The best shape of cluster for the ionic Hubbard model on the martini lattice at n = 1

Spin-½ electrons move on an infinite two-dimensional lattice with sites A, B, C and D in each cell. Each cell's bonds, with the far end's cell offset in brackets, are of two types:
  α (spokes): A–B, C–A(1,0), D–A(0,1), with t = 1
  β (triangles): B–C, B–D, C–D, with t = 0.5
Each site has three bonds.

  H = −Σ_bonds t T_ij + Σ_sites [U d_i + ε n_i],

with T_ij = Σ_σ (c†_iσ c_jσ + h.c.), n_i = n_i↑ + n_i↓ and d_i = n_i↑ n_i↓. Here U = 4; ε = −2 on A; ε = 2 on B, C and D. There is n = 1 electron per site, and e is the ground-state energy per site.

Which of these clusters of six sites gives the highest lower bound on e? Sites are named by position, so B10 is site B of cell (1,0).
  (a) A01 B01 C01 B10 D10 A11
  (b) B01 C01 B10 D10 A11 B11
  (c) A01 B01 C01 D10 A11 B11
  (d) C00 D00 A01 B01 A10 B10
  (e) B00 C00 D00 A01 B01 C01
  (f) A01 B01 C01 D01 D10 A11
  (g) B01 C01 D01 D10 A11 B11
  (h) A00 B00 C00 D00 A01 A10

Bounds are rounded outwards (lower ones down, upper ones up). Gaps come from the printed numbers.

Averaging a ground state over the lattice's symmetries keeps its energy and gives equivalent terms equal means. The equivalent sites are B ~ C ~ D. So if a cluster operator h has the same total coefficient, for each type of term, as one cell of H − μ Σ n_i, then 4e − 4μ = ⟨h⟩, which is at least the lowest level λ of h over all sectors of particle number and Sᶻ. Each bound has its own best μ, and a cluster's means refer to a mixture of the lowest states of h with the right density. A cell has three α bonds and three β bonds, so with the sites numbered as listed, equal weights are:
cluster | bonds | shape | weight of a bond (α, β) | of a site (A, B)
(a) | α 12 36 56, β 23 45 | path | 1, 3/2 | 1/2, 3/4
(b) | α 25 45 56, β 12 34 | tree | 1, 3/2 | 1, 3/5
(c) | α 12 35 45 56, β 23 | tree | 3/4, 3 | 1/2, 3/4
(d) | α 15 23 34 56, β 12 | path | 3/4, 3 | 1/2, 3/4
(e) | α 34 45, β 12 13 23 56 | triangle, three dangling sites | 3/2, 3/4 | 1, 3/5
(f) | α 12 36 56, β 23 24 34 | triangle, three dangling sites | 1, 1 | 1/2, 3/4
(g) | α 25 45 56, β 12 13 23 | triangle, three dangling sites | 1, 1 | 1, 3/5
(h) | α 12 36 45, β 23 24 34 | triangle, three dangling sites | 1, 1 | 1/3, 1

Upper bounds come from trial states. Uncorrelated sites, filled at random so as to minimize just the on-site terms, have energy 1. A Hartree–Fock state in a tripled cell (local spins up to 0.35, hardly any net spin) gives e ≤ 0.3554. Separate strips holding 8/9 of the bonds, in matrix-product states of bond dimension 120, give e ≤ 0.3127. A gap is the distance from a lower bound to 0.3127, relative to the energy 1 − 0.3127 = 0.6873 gained over the uncorrelated sites.

Each bound is at its best μ. N lists the particle numbers in one optimal mixture, with uncertified probabilities.
cluster | equal weights | optimized weights | gap | N | seconds
(a) | −0.0361 | 0.0389 | 40% | 6 (0.69), 7 (0.31) | 0.4
(b) | 0.0390 | 0.0784 | 34% | 5 (0.30), 6 (0.70) | 0.3
(c) | −0.0030 | 0.0959 | 32% | 6 (0.68), 7 (0.32) | 0.5
(d) | −0.0765 | 0.0406 | 40% | 6 (0.69), 7 (0.31) | 0.3
(e) | 0.0017 | 0.1011 | 31% | 5 (0.33), 6 (0.67) | 0.5
(f) | 0.0174 | 0.1024 | 31% | 6 (0.66), 7 (0.34) | 0.6
(g) | 0.1373 | 0.1813 | 19% | 5 (0.35), 6 (0.65) | 0.4
(h) | 0.0138 | 0.0138 | 43% | 6 (0.10), 7 (0.90) | 0.2

Cluster (g) is best either way. Reweighting helps (d) most, by 0.1171.

The weights of (f), at μ = 3.43, round to
  h = −0.18 T_12 − 1.68 T_36 − 1.14 T_56 − 0.77 T_23 − 0.25 T_24 − 0.48 T_34 + 0.01 d_1 + 3.99 d_6 + 2.24 d_2 + 6.87 d_3 + 0.96 d_4 + 1.93 d_5 − 0.01 n_1 − 5.42 n_6 − 0.65 n_2 − 2.34 n_3 − 0.41 n_4 − 0.89 n_5.
With 0, 1, 2, … electrons the lowest levels are about 0.00, −6.38, −10.65, −12.08, −13.11, −13.269, −13.309, −13.313, −12.96, −12.22, −10.81, −8.62, −3.44. The proved minimum gives e ≥ [−13.3132 + 3.43 × 4]/4 = 0.1017. A separate certificate, not shown, has less rounded coefficients, and its own minimum over all particle numbers gives 0.1024.

For (g), at μ = 3.32, h is the sum over rows of the coefficient times the average of the operators.
operators | equal share | mean at equal shares (uncertified) | optimized coefficient, rounded
T_ij on α bonds, total −3:
  T_25 | 1/3 | 0.91 | −1.4
  T_45, T_56 | 2/3 | 0.89 | −1.6
T_ij on β bonds, total −1.5:
  T_12, T_23 | 2/3 | 0.80 | −1.21
  T_13 | 1/3 | 1.26 | −0.29
d_i on B, C and D, total 12:
  d_1, d_3 | 2/5 | 0.05 | 3.55
  d_2 | 1/5 | 0.06 | 6.79
  d_4, d_6 | 2/5 | 0.03 | 1.66
n_i on B, C and D, total −3.96:
  n_1, n_3 | 2/5 | 0.83 | −1.19
  n_2 | 1/5 | 0.76 | −2.05
  n_4, n_6 | 2/5 | 0.85 | −0.72
The terms that leave no choice add 4 d_5 − 5.32 n_5.
The levels are about 0.00, −6.05, −9.85, −11.23, −12.26, −12.553, −12.556, −12.43, −11.79, −10.91, −9.53, −7.78, −2.56. The proved minimum gives e ≥ [−12.5565 + 3.32 × 4]/4 ≥ 0.1808. A separate certificate with less rounded coefficients gives 0.1813. Equal weights let ⟨T_13⟩ exceed ⟨T_12⟩ by 0.46, and the optimum brings both to about 0.84.

The gap 0.1314 of (g) splits among the terms of H by the difference of their uncertified means:
term | coefficient per site | mean in the bound | in the best trial state | part of the gap
T_ij on α bonds | −0.75 | 0.8912 | 0.8335 | 0.043
T_ij on β bonds | −0.375 | 0.8367 | 0.5563 | 0.105
d_i on A | 1 | 0.5560 | 0.5515 | −0.005
d_i on B, C and D | 3 | 0.0465 | 0.0418 | −0.014
n_i on A | −0.5 | 1.5319 | 1.5305 | 0.001
n_i on B, C and D | 1.5 | 0.8227 | 0.8232 | 0.001

Two shapes can share H, each adding its own λ. Pairing (g) with (a), (b), (c), (d), (e), (f) or (h) gains nothing at this precision.

Result: 0.1813 ≤ e ≤ 0.3127, a gap of 19%. The lower bound comes from the separate certificate for cluster (g). The best mean-field energy found, 0.3554, is too high by 0.0427 to 0.1741.

With U tripled, the optimized bounds become (a) 0.6861, (b) 0.7137, (c) 0.7215, (d) 0.6830, (e) 0.7215, (f) 0.7232, (g) 0.7661 and (h) 0.6276, so the lead is unchanged.